Certifying the spin gap of a C₁₂H₁₀ dication with one square and one pentagon in the Hubbard model

The neutral parent is C₁₂H₁₀, with the SMILES C=CC=C1C=C2C(=C)C(=C)C2=C1. Its 12 carbons, numbered in that order, have one π orbital each, and the 13 bonds are 1–2–…–8, 9–10, 11–12, 4–12, 6–11, 7–9 and 9–11. The Hamiltonian is H = −t Σ hᵢⱼ + U Σ nᵢ↑nᵢ↓, where hᵢⱼ = Σσ (c†ᵢσ cⱼσ + h.c.) hops along a bond. Here t = 1 and U = 3, so energies are in units of t.

For 10 π electrons in this finite lattice model, E(S) is the lowest energy with total spin S. Which spin lies lowest, and by how much?

Bounds are rounded outwards (lower ones down, upper ones up). Gaps and ratios come from the rounded numbers.

The Hückel levels are −2.528, −1.838, −1.267, −1, −0.582, −0.414, 0.145, 0.778, 1, 1.295, 1.996 and 2.414, so 10 free electrons close a shell below a gap of 0.168. Atom by atom, the frontier orbitals are (0.39, 0.23, −0.26, −0.38, 0.02, 0.39, −0.18, −0.32, −0.18, −0.32, 0.39, 0.02) at −0.582 and (0, 0, 0, 0, 0.46, 0.19, −0.19, −0.46, 0.19, 0.46, −0.19, −0.46) at −0.414. The table has the first four of the six possible spins.

S | multiplets | free electrons | E(S) ≤ (Lanczos vector)
0 | 169,884 | −14.43 | −9.8023
1 | 283,140 | −14.26 | −9.8353
2 | 141,570 | −13.12 | −9.2563
3 | 30,030 | −11.07 | −8.1392

The trial states suggest Δ = E(0) − E(1) ≈ 0.0330, but a positive lower bound on Δ needs a lower bound on E(0) above −9.8353. We minimize ⟨H⟩ over moments for which ⟨A†B⟩ is a positive semidefinite matrix, and verify the dual solution in interval arithmetic. The sector enters as ⟨A†Z⟩ = 0 for Z = Σnᵢ − 10 and the total Sᶻ − S and S⁺, which annihilate a multiplet's top state. Moments are averaged over the symmetry (5↔12, 6↔11, 7↔9, 8↔10). Rung 0 draws A and B from 1, cᵢσ, nᵢ, nᵢ↑nᵢ↓, cᵢ↑cᵢ↓ and the spins Sᵢ, and each later rung adds a family, all together with adjoints, spin-rotated images and i ↔ j.

rung | added | moments | seconds | E(0) ≥ | E(1) ≥ | Δ ≥ | Δ ≤
0 | – | 278 and 506 | 0.6 | −14.4253 | −14.2615 | −4.5900 | 4.4592
1 | nᵢ↓cᵢ↑ on the 12 atoms | 388 and 726 | 1.1 | −11.0932 | −10.9061 | −1.2579 | 1.1038
2 | Sᶻᵢcⱼ↑ + S⁻ᵢcⱼ↓ on the 13 bonds | 816 and 1613 | 5.2 | −10.4442 | −10.3111 | −0.6089 | 0.5088
3 | Sᶻᵢcₖ↑ + S⁻ᵢcₖ↓ on the 17 pairs i, k two bonds apart | 1745 and 3656 | 38 | −10.3077 | −10.1944 | −0.4724 | 0.3921

No rung proves Δ > 0: the last leaves 0.5054 between the bounds on E(0), which is 15 times the expected gap. The differences of each rung's two lower bounds, −0.1871, −0.1331 and −0.1133 from rung 1 on, are only estimates, and rungs 1, 2 and 3 have the sign opposite to the trial states'.

Fixing Sᶻ = 0 alone could never prove this order, since the triplet has such a component too. At rung 2 the bound with no condition on the spin is −10.4442, against −10.4442 for S = 0.

Some uncertified moments at rung 3, beside the symmetry-averaged trial states', are:

moment | S = 0, optimum | S = 0, trial | S = 1, optimum | S = 1, trial
⟨Sᶻ₁⟩ | 0.000 | 0.000 | 0.127 | 0.121
⟨Sᶻ₂⟩ | 0.000 | 0.000 | −0.002 | −0.018
⟨Sᶻ₃⟩ | 0.000 | 0.000 | 0.056 | 0.048
⟨Sᶻ₄⟩ | 0.000 | 0.000 | 0.042 | 0.052
⟨Sᶻ₅⟩ | 0.000 | 0.000 | 0.118 | 0.120
⟨Sᶻ₆⟩ | 0.000 | 0.000 | 0.084 | 0.101
⟨Sᶻ₇⟩ | 0.000 | 0.000 | 0.004 | −0.025
⟨Sᶻ₈⟩ | 0.000 | 0.000 | 0.182 | 0.202
⟨h₁₂⟩ | 1.296 | 1.401 | 1.269 | 1.323
⟨h₂₃⟩ | 1.088 | 0.958 | 1.091 | 1.061
⟨h₃₄⟩ | 1.042 | 1.141 | 1.020 | 1.032
⟨h₄₅⟩ | 0.892 | 0.911 | 0.899 | 0.898
⟨h₅₆⟩ | 1.054 | 0.973 | 1.050 | 1.095
⟨h₆₇⟩ | 0.861 | 0.841 | 0.876 | 0.903
⟨h₆,₁₁⟩ | 0.697 | 0.843 | 0.643 | 0.546
⟨h₇₈⟩ | 1.202 | 1.157 | 1.175 | 1.226
electrons per orbital at −1.000 | 1.755 | 1.754 | 1.700 | 1.820
electrons per orbital at −0.582 | 1.276 | 1.652 | 1.091 | 0.965
electrons per orbital at −0.414 | 0.791 | 0.309 | 0.931 | 0.972
electrons per orbital at 0.145 | 0.169 | 0.161 | 0.271 | 0.129

For other values of U the first rungs give these lower bounds on Δ.

U | E(1) ≤ | E(0) ≤ | difference | rung 1 | rung 2
1 | −12.440 | −12.496 | −0.056 | −0.434 | −0.245
2 | −10.978 | −10.976 | 0.002 | −0.860 | −0.434
4 | −8.952 | −8.904 | 0.048 | −1.587 | −0.752
8 | −6.987 | −6.960 | 0.027 | −2.304 | −1.032
16 | −5.688 | −5.681 | 0.007 | −2.690 | −1.166